Lowest level of a polyomino of 15 squares with free, attractive and repulsive walls

· A B C ·
D E F G H
I J K · ·
L M N · ·
O · · · ·

In the union of these 15 unit squares, a particle has the energy ∫|∇ψ|² + ∮αψ², so that ∂ψ/∂n + αψ = 0 on the boundary. Here α = 0.5 along the top of H; α = −1.5 along the bottom of MN, the bottom of GH and the right of H; and α = 0 (free, or Neumann) on every other wall. Bound the lowest eigenvalue λ, in the continuum, and decide its sign. Then bound the probabilities of some well-occupied squares.

Bounds, including those on probabilities, are rounded outwards (lower ones down, upper ones up). Gaps and the probabilities' ranges come from the printed numbers.

A constant ψ gives λ ≤ (0.5×1 − 1.5×5)/15 = −7/15. Along a straight run of squares, the energy per unit probability is at least the lowest level of an interval with the same length and end coefficients.

direction | runs | length | α at the ends | level ≥
along x | ABC, IJK, LMN | 3 | 0, 0 | 0
along x | DEFGH | 5 | −1.5, 0 | −2.2501
along x | O | 1 | 0, 0 | 0
along y | AEJM, BFKN | 4 | −1.5, 0 | −2.2501
along y | CG | 2 | −1.5, 0 | −2.2718
along y | DILO | 4 | 0, 0 | 0
along y | H | 1 | −1.5, 0.5 | −2.4611

No square's two runs are cheaper than H's, so slicing gives λ ≥ −4.7112.

From above, try a piecewise bilinear ψ with these corner values:

 ·  0  0  0  0  ·
 0  0  0  0  1  6
 0  0  0  0  4 20
 0  0  0  0  ·  ·
 0  0  0  0  ·  ·
 0  0  ·  ·  ·  ·

Summed over A to O, ∫|∇ψ|² = (0 + 0 + 4 + 0 + 0 + 0 + 60 + 1216 + 0 + 0 + 0 + 0 + 0 + 0 + 0)/6 = 640/3 and ∫ψ² = (0 + 0 + 4 + 0 + 0 + 0 + 84 + 2740 + 0 + 0 + 0 + 0 + 0 + 0 + 0)/36 = 707/9. The integral of ψ² is 356 where α = −1.5 and 43/3 where α = 0.5. So λ ≤ −5643/1414 ≤ −3.990.

Hersch's method gives each shared edge its own number p, and adds p∫ψ² over that edge to the energy on one side and −p∫ψ² on the other, which changes nothing in total. Each square then separates into intervals with these Robin coefficients at their ends (α at walls), and λ is at least the lowest square's level. The table gives each interval's two coefficients and its ground state, with rounded constants and coordinates measured within the square, and adds up the exact levels, each rounded down.

square | x ends: ground state | y ends: ground state | level ≥
A | (0, −2.13): cosh(2.18x) | (0.1, 0): cos(0.311(1−y)) | −4.7726 + 0.0967 = −4.6759
B | (2.13, −1.4): sinh(1.36x + 0.76) | (−1.57, 0): cosh(1.68(1−y)) | −1.8493 − 2.8306 = −4.6799
C | (1.4, 0): cos(0.967(1−x)) | (−2.33, 0): cosh(2.37(1−y)) | 0.9342 − 5.6217 = −4.6875
D | (0, −2.19): cosh(2.24x) | (0.38, 0): cos(0.580(1−y)) | −5.0185 + 0.3364 = −4.6821
E | (2.19, −2.13): sinh(2.13x + 2.1) | (−0.05, −0.1): cosh(0.391y − 0.13) | −4.5333 − 0.1526 = −4.6859
F | (2.13, −2.75): cosh(2.75x + 1.0) | (2.44, 1.57): cos(1.71y − 0.96) | −7.5782 + 2.9072 = −4.6710
G | (2.75, −1.63): sinh(1.59x + 0.66) | (−1.5, 2.33): sinh(1.46(1−y) + 0.74) | −2.5430 − 2.1427 = −4.6857
H | (1.63, −1.5): sinh(1.49x + 1.6) | (−1.5, 0.5): cosh(1.57(1−y) + 0.33) | −2.2303 − 2.4611 = −4.6914
I | (0, −2.03): cosh(2.09x) | (0.17, −0.38): cosh(0.543y + 0.32) | −4.3796 − 0.2949 = −4.6745
J | (2.03, −2.43): cosh(2.43x + 1.2) | (2.05, 0.05): sin(1.12y + 0.50) | −5.9214 + 1.2471 = −4.6743
K | (2.43, 0): cos(1.13(1−x)) | (2.02, −2.44): cosh(2.44y + 1.2) | 1.2862 − 5.9707 = −4.6845
L | (0, −2.33): cosh(2.37x) | (2.1, −0.17): sin(0.966y + 0.43) | −5.6217 + 0.9322 = −4.6895
M | (2.33, −0.46): sin(0.697x + 0.29) | (−1.5, −2.05): cosh(2.27y − 0.79) | 0.4853 − 5.1690 = −4.6837
N | (0.46, 0): cos(0.630(1−x)) | (−1.5, −2.02): cosh(2.25y − 0.80) | 0.3973 − 5.0819 = −4.6846
O | (0, 0): 1 | (0, −2.1): cosh(2.16y) | −4.6525

Hence λ ≥ −4.6914, set by H. Subdividing tightens this. Each row below uses the optimal p on its grid for the lower bound, and Rayleigh–Ritz with piecewise biquadratic functions for the upper one. The best trial state's kinetic energy is 4.21. Graded parts grow as 1:3:5:… from both ends.

parts per side | numbers p | functions | lower | upper | gap/kinetic energy | time
1 | 20 | 81 | −4.6911 | −4.6576 | 0.80% | 6 ms
2 equal | 100 | 281 | −4.6884 | −4.6822 | 0.15% | 10 ms
4 graded | 440 | 1041 | −4.6862 | −4.6846 | 0.038% | 40 ms
8 graded | 1840 | 4001 | −4.68549 | −4.68515 | 0.0081% | 0.1 s
16 graded | 7520 | 15681 | −4.685289 | −4.685208 | 0.0019% | 0.6 s

The attraction pulls λ below zero, which the constant trial state is the first to prove.

Add a potential ±v where the ground state has probability P. As a trial state it gives λ(±v) ≤ λ ± vP, so with λ ≤ −4.685208, Hersch's lower bounds on λ(+v) and λ(−v) confine P.

place | v | λ(+v) ≥ | λ(−v) ≥ | proved range of P | best trial state
H | 0.2 | −4.493748 | −4.877381 | 95.7% to 96.1% | 95.9%
G | 0.2 | −4.677718 | −4.693350 | 3.7% to 4.1% | 3.9%